Effective mass along ∇x from the ground state's density, in a base-centred monoclinic lattice with space group Cm

In the infinite continuum, H = −∇² + (∇²√ρ)/√ρ has ground state √ρ, where

ρ = 1 − 0.35 C₁ − 0.35 C₂ − 0.25 C₃
C₁ = cos z
C₂ = cos x cos y
C₃ = sin(x − z) cos y

The coordinates are the phases of the reciprocal basis vectors, in which ∇² = ∂x² + 0.5∂x∂z + 1.25∂y² + 1.5∂z². For small k along ∇x the lowest band is φ|k|². Bound φ = m/m*, which is also a mean-field condensate's superfluid fraction at this density.

Bounds are rounded outwards (lower ones down, upper ones up). Percentages come from the printed numbers.

For periodic u, the state √ρ exp(iκ(x + u)) has energy κ²J, where J = ⟨ρ|∇(x + u)|²⟩ is a mean over the cell. The best u is exact to order κ², so φ = min J. Subdividing the cell proves 0.17 ≤ ρ ≤ 1.83, so φ ≥ 0.17. By Cauchy–Schwarz, any conserved current also gives a lower bound. A uniform one gives φ ≥ 1/⟨1/ρ⟩ ≥ 0.86. At fixed x, ρ averages to 1, so no u(x) improves on φ ≤ 1.

Any u has a residual r = ∇·ρ∇(x + u), and correcting it would lower J by exactly ⟨r (−∇·ρ∇)⁻¹ r⟩. Replacing ρ there by its extremes puts the minimum between J − R/0.17 and J − R/1.83, where R = ⟨r (−∇²)⁻¹ r⟩. These 16 waves are needed, with −∇²f = tf:

wave | t | mean square
f₁ = sin z | 1.5 | 1/2
f₂ = sin x cos y | 2.25 | 1/4
f₃ = cos(x − z) cos y | 3.25 | 1/4
f₄ = cos z | 1.5 | 1/2
f₅ = cos x cos y | 2.25 | 1/4
f₆ = sin(x − z) cos y | 3.25 | 1/4
f₇ = sin 2x | 4 | 1/2
f₈ = sin(x + z) cos y | 4.25 | 1/4
f₉ = cos(2x − z) | 4.5 | 1/2
f₁₀ = sin 2z | 6 | 1/2
f₁₁ = cos 2y cos z | 6.5 | 1/4
f₁₂ = cos(x − 2z) cos y | 7.25 | 1/4
f₁₃ = sin(2x − 2z) | 8 | 1/2
f₁₄ = sin 2x cos 2y | 9 | 1/4
f₁₅ = cos(2x − z) cos 2y | 9.5 | 1/4
f₁₆ = sin(2x − 2z) cos 2y | 13 | 1/4

∇x·∇C₁ = −0.25 f₁, ∇x·∇C₂ = −f₂ and ∇x·∇C₃ = 0.75 f₃. So u = 0 has r = 0.0875 f₁ + 0.35 f₂ − 0.1875 f₃ and R = 0.0875²×(1/2)/1.5 + 0.35²×(1/4)/2.25 + 0.1875²×(1/4)/3.25 ≈ 0.01887, giving 0.889 ≤ φ ≤ 0.990. Next vary u in f₁, f₂ and f₃.

−∇·(C₁∇f₁) = (3/2) f₁₀
−∇·(C₂∇f₁) = −(5/8) f₆ + (7/8) f₈
−∇·(C₃∇f₁) = −(1/8) f₅ + (11/8) f₁₂
−∇·(C₁∇f₂) = f₆ + (5/4) f₈
−∇·(C₂∇f₂) = (1/2) f₇ + (9/8) f₁₄
−∇·(C₃∇f₂) = (1/16) f₄ − (7/16) f₉ + (11/16) f₁₁ − (17/16) f₁₅
−∇·(C₁∇f₃) = f₅ + (9/4) f₁₂
−∇·(C₂∇f₃) = (5/16) f₄ + (11/16) f₉ + (15/16) f₁₁ + (21/16) f₁₅
−∇·(C₃∇f₃) = f₁₃ + (13/8) f₁₆

With coefficients c₁, c₂ and c₃, J = 1 − 0.0875 c₁ − 0.175 c₂ + 0.09375 c₃ + 0.75 c₁² + 0.5625 c₂² + 0.8125 c₃². Near its minimum, u = 0.06 f₁ + 0.16 f₂ − 0.06 f₃ has J ≈ 0.98115 and
r = −0.0025 f₁ − 0.01 f₂ + 0.0075 f₃ − 0.0040625 f₄ − 0.022875 f₅ + 0.042875 f₆ + 0.028 f₇ + 0.088375 f₈ − 0.0319375 f₉ + 0.0315 f₁₀ + 0.0078125 f₁₁ − 0.026625 f₁₂ − 0.015 f₁₃ + 0.063 f₁₄ − 0.0700625 f₁₅ − 0.024375 f₁₆.
Then R ≈ 0.00127 (its largest parts being 36% from f₈, 11% from f₆ and 10% from f₁₅), so 0.9736 ≤ φ ≤ 0.9805. The best u has the symmetry of ∇x·∇ρ, and all such waves up to a cutoff give:

symmetrized waves in u | J ≤ | φ ≥ | φ ≤ | width/(1 − φ) | time
6 with t ≤ 3.25 | 0.9810 | 0.9749 | 0.9804 | 27% | 9 ms
15 with t ≤ 6 | 0.9802 | 0.9780 | 0.9800 | 9.8% | 1 ms
35 with t ≤ 11 | 0.97978 | 0.97939 | 0.97974 | 1.7% | 1 ms
81 with t ≤ 19.5 | 0.979699 | 0.979638 | 0.979693 | 0.27% | 10 ms
182 with t ≤ 35.5 | 0.9796826 | 0.9796786 | 0.9796823 | 0.018% | 12 ms
407 with t ≤ 60.25 | 0.97968146 | 0.97968125 | 0.97968144 | 0.00094% | 36 ms

So 1.02073996 ≤ m*/m ≤ 1.02074017. Second order in ρ − 1 gives 1 − 0.01887, which is provably too high, by about 7.1% of 1 − φ. Along ∇y, φ lies in [0.9749, 0.9750], so that direction is heavier. Along ∇z, φ lies in [0.9285, 0.9286], so that direction is heavier.

Changing the modulation gives:

ρ | second order | certified φ
1 − 0.175 C₁ − 0.175 C₂ − 0.125 C₃ | 0.9953 | [0.9952, 0.9953]
1 − 0.35 C₂ − 0.25 C₃ | 0.9837 | [0.9831, 0.9832]
1 − 0.35 C₁ − 0.25 C₃ | 0.9947 | [0.9945, 0.9946]
1 − 0.35 C₁ − 0.35 C₂ | 0.9838 | [0.9828, 0.9829]